The order of the low levels of LiH₃⁴⁺ (line, R = 1.5 bohr)

Two electrons move in the continuum around fixed nuclei: H(1), Li, H(2) and H(3) lie on a line in that order, with spacing R, where R = 1.5. In atomic units Ĥ = h₁ + h₂ + 1/r₁₂, with h = −∇²/2 − 1/r_H(1) − 3/r_Li − 1/r_H(2) − 1/r_H(3). Energies omit the nuclear repulsion, 1/1.5 + 2·3/1.5 + 1/3 + 3/3 + 1/4.5 ≈ 6.222. The point group is C∞v, of whose rotations about the z axis only multiples of 45° are used to sort the states. Levels are numbered 1¹Σ⁺, 2¹Σ⁺, … in each sector. How much of their order can be proved?

Bounds are rounded outwards (lower ones down, upper ones up). Gaps come from the printed numbers.

The states of h below −1.12 are counted by the eigenvalues above 1 of its Birman–Schwinger kernel. Expanding that in 1540 Sturmians, with a bound on the rest, shows that eigenvalue number 19 is at most 0.965, so there are only 18: 8×σ + 4×π + δ. Gaussian orbitals |i⟩ approximate those, and 3×π + 6×σ + δ more allow for correlation. Bounds on their residuals prove h ≥ Σ eᵢ|i⟩⟨i| − 1.12(1 − P), where P projects on all 32. These are the main ones used below, with their radius about the centre of charge, their mean inverse distance from each kind of centre (which shows where they sit) and their e:

orbital | √⟨r²⟩ | ⟨1/r_H(1)⟩ | ⟨1/r_Li⟩ | ⟨1/r_H(2)⟩ | ⟨1/r_H(3)⟩ | e
1σ | 0.760 | 0.67 | 3.00 | 0.67 | 0.33 | −6.171
2σ | 1.44 | 0.50 | 0.78 | 1.28 | 0.58 | −3.189
3σ | 2.00 | 1.15 | 0.86 | 0.50 | 0.34 | −2.750
1π | 1.57 | 0.53 | 0.86 | 0.58 | 0.33 | −2.510
4σ | 2.3 | 0.32 | 0.60 | 0.65 | 0.99 | −2.126
5σ | 2.4 | 0.56 | 0.52 | 0.63 | 0.42 | −1.796
2π | 2.3 | 0.43 | 0.50 | 0.55 | 0.43 | −1.717

Without repulsion a configuration has its bare energy, the sum of its e. A state with an electron outside P is only known to lie above −6.171 − 1.12 = −7.291, a ceiling on every bound from these orbitals. Bazley's projection restores part of the repulsion: by Cauchy–Schwarz, 1/r₁₂ is at least the operator that is (Q r₁₂ Q)⁻¹ on a set Q of configurations and 0 elsewhere, so that replacement lowers every level. Here Q holds all 1024 products, and the true Ĥ in the same space gives upper bounds (28 s). Each gap is relative to the level's distance below the one-electron ion at −6.170.

level | leading configuration (uncertified) | its bare energy | lower | upper | gap
1¹Σ⁺ | (1σ)² 96% | −6.171 − 6.171 = −12.342 | −10.761 | −10.616 | 3.3%
1³Σ⁺ | 1σ 2σ 95% | −6.171 − 3.189 = −9.360 | −8.722 | −8.714 | 0.31%
2¹Σ⁺ | 1σ 2σ 92% | −6.171 − 3.189 = −9.360 | −8.659 | −8.638 | 0.85%
2³Σ⁺ | 1σ 3σ 96% | −6.171 − 2.750 = −8.921 | −8.286 | −8.275 | 0.52%
3¹Σ⁺ | 1σ 3σ 89% | −6.171 − 2.750 = −8.921 | −8.196 | −8.159 | 1.9%
1³Π | 1σ 1π 95% | −6.171 − 2.510 = −8.681 | −7.982 | −7.969 | 0.72%
1¹Π | 1σ 1π 90% | −6.171 − 2.510 = −8.681 | −7.919 | −7.893 | 1.5%
3³Σ⁺ | 1σ 4σ 93% | −6.171 − 2.126 = −8.297 | −7.833 | −7.822 | 0.67%
4¹Σ⁺ | 1σ 4σ 83% | −6.171 − 2.126 = −8.297 | −7.774 | −7.736 | 2.4%
4³Σ⁺ | 1σ 5σ 94% | −6.171 − 1.796 = −7.967 | −7.492 | −7.474 | 1.4%
5¹Σ⁺ | 1σ 5σ 93% | −6.171 − 1.796 = −7.967 | −7.488 | −7.467 | 1.6%
2³Π | 1σ 2π 96% | −6.171 − 1.717 = −7.888 | −7.437 | −7.414 | 1.8%
2¹Π | 1σ 2π 94% | −6.171 − 1.717 = −7.888 | −7.429 | −7.403 | 2.1%

The same calculation puts every other level at −7.291 or above, so exactly 5·1 + 2·2 + 4·3 + 2·6 = 33 states lie lower, counting each level's spin and spatial degeneracy. The proved order is 1¹Σ⁺ < 1³Σ⁺ < 2¹Σ⁺ < 2³Σ⁺ < 3¹Σ⁺ < 1³Π < 1¹Π < 3³Σ⁺ < 4¹Σ⁺ < {4³Σ⁺, 5¹Σ⁺} < {2³Π, 2¹Π}, with overlapping enclosures in braces.

Separate Temple–Lehmann bounds with correlated Gaussians narrow 1¹Σ⁺ to [−10.6270936, −10.6270833], 1³Σ⁺ to [−8.715569, −8.715136], 2¹Σ⁺ to [−8.64147, −8.64110], 3¹Σ⁺ to [−8.16827, −8.16727] and 1³Π to [−7.973096, −7.972567].

Where one configuration makes up at least half of both a triplet and a singlet of the same symmetry, the best of these enclosures test Hund's rule. The means are those of the pure configuration in each spin:

configuration | levels | ⟨r₁₂⟩ | ⟨1/r₁₂⟩ | singlet − triplet | lower level
1σ 2σ | 1³Σ⁺, 2¹Σ⁺ | 1.70, 1.60 | 0.689, 0.807 | [0.073666, 0.074469] | triplet
1σ 3σ | 2³Σ⁺, 3¹Σ⁺ | 1.75, 1.70 | 0.665, 0.821 | [0.10673, 0.11873] | triplet
1σ 1π | 1³Π, 1¹Π | 1.56, 1.45 | 0.761, 0.900 | [0.053567, 0.080096] | triplet
1σ 4σ | 3³Σ⁺, 4¹Σ⁺ | 2.55, 2.52 | 0.489, 0.571 | [0.048, 0.097] | triplet
1σ 5σ | 4³Σ⁺, 5¹Σ⁺ | 2.36, 2.35 | 0.510, 0.528 | [−0.014, 0.025] | undecided
1σ 2π | 2³Π, 2¹Π | 2.38, 2.38 | 0.490, 0.504 | [−0.015, 0.034] | undecided